³⁶Ar in the d5/2–s1/2–d3/2 shell model with a contact force

³⁶Ar is modelled as ten protons and ten neutrons outside an inert ¹⁶O core, in the finite basis of the orbits 0d5/2, 1s1/2 and 0d3/2 at ε = 0, 0.9 and 5.1 MeV. They interact only through the contact force −C b³ δ(r₁ − r₂), for oscillator orbitals of length b, with C = 80 MeV. Bound the ground-state energy E, the lowest of 640 levels.

Bounds are rounded outwards (lower ones down, upper ones up). Gaps come from the printed numbers, and each set of other percentages is rounded to sum to 100%, counting any unlisted rest.

Diagonal elements of the interaction V, in MeV:
d5/2–d5/2, J = 0…5: −4.00, −2.17, −0.91, −1.22, −0.38, −1.90
d5/2–s1/2, J = 2, 3: −0.63, −1.59 (T = 0) and −0.95, 0 (T = 1)
d5/2–d3/2, J = 1…4: −4.80, −1.90, −0.99, −1.90 (T = 0) and 0, −0.46, 0, −1.52 (T = 1)
s1/2–s1/2, J = 0, 1: −3.25, −3.25
s1/2–d3/2, J = 1, 2: −1.59, −0.95 (T = 0) and 0, −0.63 (T = 1)
d3/2–d3/2, J = 0…3: −2.67, −1.60, −0.53, −1.60
Between J = 0 pairs in d5/2, s1/2, d3/2, V ≈ [−4.00, −1.37, −3.27; −1.37, −3.25, −1.12; −3.27, −1.12, −2.67].

Average over all determinants of protons (d5/2)⁶ (s1/2)² (d3/2)², neutrons (d5/2)⁶ (s1/2)² (d3/2)². Pair counts times means of the unrounded V, isospin 0 then 1, are 21·(−1.7143) + 45·(−0.8000) for d5/2–d5/2, 12·(−1.1905) + 36·(−0.3968) for d5/2–s1/2, 12·(−2.0000) + 36·(−0.6667) for d5/2–d3/2, 3·(−3.2540) + 3·(−3.2540) for s1/2–s1/2, 4·(−1.1905) + 12·(−0.3968) for s1/2–d3/2 and 2.5·(−1.6000) + 3.5·(−0.8889) for d3/2–d3/2. With Σε = 24, this centroid gives E ≤ −160.73.

H is the sum over 190 pairs of V + (ε₁ + ε₂)/19, whose lowest eigenvalues, with their (J, T), are at least −7.235 (0, 1), −7.230 (1, 0), −2.868 (3, 0), −2.769 (2, 1), −2.706 (2, 0), −2.604 (1, 0), −2.389 (0, 1), −2.387 (1, 0), −1.905 (5, 0) and −1.697 (4, 1). So E ≥ 190·(−7.235) ≥ −1374.65. By Yang's bound one pair state holds at most 20·6/(2·24) = 5/2 pairs, so filling the multiplets gives E ≥ (15/2)·(−7.235) + (15/2)·(−7.230) + (35/2)·(−2.868) + (75/2)·(−2.769) + (25/2)·(−2.706) + (15/2)·(−2.604) + (15/2)·(−2.389) + (15/2)·(−2.387) + (55/2)·(−1.905) + (115/2)·(−1.697) ≥ −501.66.

Minimizing ⟨H⟩ over two-body density matrices that obey necessary conditions gives a lower bound. Coupled to good angular momentum, the matrix has 63 entries. D, Q and G require ⟨O†O⟩ ≥ 0 for O = aa, a†a† and a†a, and T1 and T2 require ⟨O†O + OO†⟩ ≥ 0 for a†a†a† and a†a†a, in blocks labelled by the rank and isospin of O. Where a row's optimum clearly violates a block not yet imposed, one is named.
conditions | blocks, largest size | E ≥ | gap | violated eigenvalue | time
D | 10, 5 | −1374.50 | 11593% | G(1, 0): −16 | 40 ms
DQ | 20, 5 | −187.73 | 160% | G(1, 0): −0.56 | 50 ms
DG | 22, 8 | −176.57 | 53% | Q(2, 0): −0.19 | 0.1 s
DQG | 32, 8 | −172.31 | 12% | T2(3/2, 1/2): −0.027 | 0.1 s
+T1 | 45, 22 | −172.31 | 12% | T2(3/2, 1/2): −0.027 | 0.2 s
+T2 | 60, 66 | −171.44 | 3.2% | – | 1 s
From above, Hartree–Fock (0.1 s) gives −164.69 and diagonalization (640 states, 0.2 s) gives −171.11. So −171.44 ≤ E ≤ −171.11 MeV, with the lower bound from the +T2 row, whose own certificate isn't printed. Gaps to that upper bound are shares of 10.38 MeV, the trial state's gain below the centroid.

In the trial state, the DQG certificate's squares make up its gap of 1.20 MeV (G 57%, Q 43%). Of its 12 G blocks, these matter most. Listed, from unrounded values, are the lowest eigenvalue at the DQ optimum, the MeV lost if the block is dropped, its squares' value in the trial state, and the main transitions in its leading square.
block | eigenvalue | loss | value | transitions
(1, 0) | −0.56 | 2.9 | 0.01 | 79% d5/2→d5/2, 18% d3/2→d3/2
(3, 0) | −0.56 | 1.6 | 0.19 | 46% d3/2→d5/2, 30% d5/2→d5/2, 15% d3/2→d3/2
(2, 0) | −0.35 | 1.3 | 0.33 | 36% d3/2→s1/2, 32% s1/2→d5/2, 22% d5/2→s1/2
(0, 1) | 0.22 | 0.26 | <0.001 | 49% d5/2→d5/2, 32% d3/2→d3/2, 19% s1/2→s1/2
(4, 0) | −0.34 | 0.034 | 0.14 | 78% d3/2→d5/2, 22% d5/2→d3/2
(1, 1) | 0.00 | 0.011 | 0.01 | 51% d3/2→d5/2, 20% d5/2→d5/2, 13% s1/2→s1/2

The orbits' occupations (uncertified), and the number of pairs in the fullest J = 0 isotriplet, with I the total spin:
optimum | d5/2 | s1/2 | d3/2 | pairs | ⟨I²⟩
DQ | 10.69 | 3.53 | 5.77 | 7.82 | −40.3
DQG | 11.07 | 3.64 | 5.28 | 3.72 | 0.007
+T1 | 11.07 | 3.64 | 5.28 | 3.72 | 0.007
+T2 | 11.08 | 3.72 | 5.20 | 3.41 | 0.1
Hartree–Fock | 11.39 | 3.72 | 4.89 | 2.74 | 14.1
diagonalization | 11.06 | 3.75 | 5.19 | 3.38 | 0

The lowest level of each of these spins, with the same H, has these two lower bounds and upper bound:
I | DQG | +T2 | E ≤
0 | −172.31 | −171.42 | −171.11
2 | −171.31 | −170.36 | −167.55
4 | −168.62 | −167.34 | −165.24
6 | −162.93 | −162.03 | −157.97
8 | −153.97 | −153.95 | −153.94
Above the I = 0 level, I = 2 lies at 0.75 to 3.87, I = 4 lies at 3.77 to 6.18 and I = 6 lies at 9.08 to 13.45 MeV, and I = 8 lies above it too.